Young-diagram inequalities for an SU(4) strip with three sites, one square and one pendant site per cell

For each n ∈ ℤ, the sites aₙ, bₙ and cₙ have four states (colours), P swaps two sites, and

H = Σₙ [P(aₙ, bₙ) + 2 [P(aₙ, cₙ) + P(cₙ, aₙ₊₂) + P(aₙ, aₙ₊₁)]].

Bound the ground-state energy per cell, e, in exact rationals.

Bounds are rounded outwards (lower ones down, upper ones up), but values after ≈ are rounded to the nearest. The gap and percentages come from the printed bounds.

Averaged over n, let x = ⟨P(aₙ, bₙ)⟩, y = ⟨P(aₙ, cₙ) + P(cₙ, aₙ₊₂)⟩/2 and z = ⟨P(aₙ, aₙ₊₁)⟩, so that e = x + 4y + 2z. A block here is two groups of sites, with one coupling inside each and one between them. The sum P(A) of all swaps in a group equals Σ(column − row) over the boxes of its Young diagram, which has at most four rows and is written by row lengths. The swaps across are P(A; B) = P(A ∪ B) − P(A) − P(B), and α⊗β → γ gives the diagrams of A, B and A ∪ B. A block's lowest level, averaged over its images under the lattice's symmetries, is a linear inequality on the means, and a linear program combines these.

Single bonds give x ≥ −1, y ≥ −1 and z ≥ −1, so e ≥ −1 − 4 − 2 = −7. Such blocks of three or four gain nothing in x, y and z alone.

Blocks of five sites:
- P(c₁, a₂, b₃, c₃; a₃) is least for [211]⊗[1] → [2111], at −5 + 2 = −3, so x + 2y + z ≥ −3 (the last optimum had −4).
- P(c₁, a₂, c₃, a₄; a₃) is least for [211]⊗[1] → [2111], at −5 + 2 = −3, so y + z ≥ −3/2 (was −2).
Then e = (x + 2y + z) + y + (y + z) ≥ −3 − 1 − 3/2 = −11/2 = −5.5. An optimal point is x = −1/2, y = −1, z = −1/2.

Blocks of six sites:
- P(c₁, a₂, b₃, c₃, a₄; a₃) is least for [221]⊗[1] → [2211], at −5 + 2 = −3, tied with [311]⊗[1] → [3111], so x + 2y + 2z ≥ −3 (was −7/2).
Then e = (x + 2y + 2z) + 2y ≥ −3 − 2 = −5. An optimal point is x = −1, y = −1, z = 0.

Bring in the uncoupled p = ⟨P(aₙ, aₙ₊₂)⟩, which must cancel in the end:
- P(a₁, c₁, a₂, b₃, c₃; a₃) is least for [221]⊗[1] → [2211], at −5 + 2 = −3, tied with [311]⊗[1] → [3111], so x + 2y + z + p ≥ −3.
- P(a₁, c₁, a₂, c₃; a₃) is least for [211]⊗[1] → [2111], at −5 + 2 = −3, so 2y + z + p ≥ −3.
- 2P(a₁, a₃; c₁) − P(a₁, a₃) is least for [11]⊗[1] → [111], at 2(−3 + 1) − (−1) = −3, tied with [2]⊗[1] → [21], so 4y − p ≥ −3.
Then e = (4/5)(x + 2y + 2z) + (1/5)(x + 2y + z + p) + (1/5)(2y + z + p) + (2/5)(4y − p) ≥ −12/5 − 3/5 − 3/5 − 6/5 = −24/5 = −4.8. An optimal point is x = 0, y = −9/10, z = −3/5, p = −3/5.

Bring in the uncoupled q = ⟨P(cₙ, aₙ₊₁)⟩, r = ⟨P(aₙ, cₙ₊₁) + P(cₙ, aₙ₊₃)⟩/2 and t = ⟨P(cₙ, cₙ₊₂)⟩, which must cancel in the end:
- P(a₁, c₁, a₂, c₂, c₃; a₃) is least for [221]⊗[1] → [2211], at −5 + 2 = −3, tied with [311]⊗[1] → [3111], so 2y + z + p + q ≥ −3.
- 3P(c₁, a₂, a₃; a₁, c₃) + P(c₁, a₂, a₃) is least for [111]⊗[2] → [2111], at 3(−5 + 3 − 1) + (−3) = −12, tied with [21]⊗[11] → [2111], so 7y + 4z + 3p + q + 3r + 3t ≥ −12.
- 3P(c₁, a₂, c₃; a₃) − P(c₁, a₂, c₃) is least for [111]⊗[1] → [1111], at 3(−6 + 3) − (−3) = −6, tied with [21]⊗[1] → [211] and [3]⊗[1] → [31], so 6y + 3z − q − r − t ≥ −6.
Then e = (79/109)(x + 2y + 2z) + (30/109)(x + 2y + z + p) + (4/109)(2y + z + p + q) + (2/109)(7y + 4z + 3p + q + 3r + 3t) + (6/109)(6y + 3z − q − r − t) + (40/109)(4y − p) ≥ −237/109 − 90/109 − 12/109 − 24/109 − 36/109 − 120/109 = −519/109 ≈ −4.7615. An optimal point is x = −21/109, y = −96/109, z = −57/109, p = −57/109, q = −21/109, r = 8/109, t = −80/109.

All two-group blocks of up to six among nine consecutive sites (ordered a₁, b₁, c₁, a₂, …), with 18 unknowns, give e ≥ −4.7479 from 9 inequalities, a separate certificate that is not printed. The uncoupled p, q, r and t were picked with hindsight, by trying subsets of the means in this program's certificate.

From above, take products of antisymmetrized blocks. A swap is −1 inside one, and between blocks its mean is the chance of equal colours. Periods of 1, 2, 3 and 4 cells were searched.
- Single sites, repeated every two cells: give colour 1 to a₁, b₂, c₂ and colour 2 to b₁, c₁, a₂. Then x = 0, y = 0 and z = 0, so e ≤ 0.
- Pairs, repeated every four cells: antisymmetrize a₁c₁ in colours {1, 2}, a₂c₂ in colours {3, 4}, a₃c₃ in colours {3, 4} and a₄c₄ in colours {1, 2}; give colour 1 to b₂, b₃ and colour 3 to b₁, b₄. Then x = 0, y = (−4×1 + 4×0)/8 = −1/2 and z = (2×0 + 2×1/2)/4 = 1/4, so e ≤ −3/2 = −1.5.
- Up to four sites, repeated every four cells: antisymmetrize a₁b₁a₂b₂ in a singlet, c₁a₃b₃c₃ in a singlet and c₂a₄b₄c₄ in a singlet. Then x = −1, y = (4×1/4 − 4×1)/8 = −3/8 and z = (−1 + 3×1/4)/4 = −1/16, so e ≤ −21/8 = −2.625.

Numerically, weighted clusters of 8 sites certify e ≥ −4.790 (1 s for the best cluster tried), and a matrix-product state of bond dimension 32 certifies e ≤ −3.308 (23 s). The gap between the rational bounds −4.7479 (from all two-group blocks) and −21/8 is 2.12, about 42% of the best upper bound's depth below the infinite-temperature energy of 1.75.

The matrix-product state has x = −0.639, y = −0.565, z = −0.204, p = 0.195, q = 0.346, r = 0.189 and t = −0.163 (uncertified).

With coupling J on the y and z bonds, e = x + 2Jy + Jz. Leaving out the uncoupled pairs, the inequalities above give:

J | optimal x, y, z | e ≥
0 to 2 | −1, −1, 0 | −1 − 2J
2 to 4 | 0, −1, −1/2 | −(5/2)J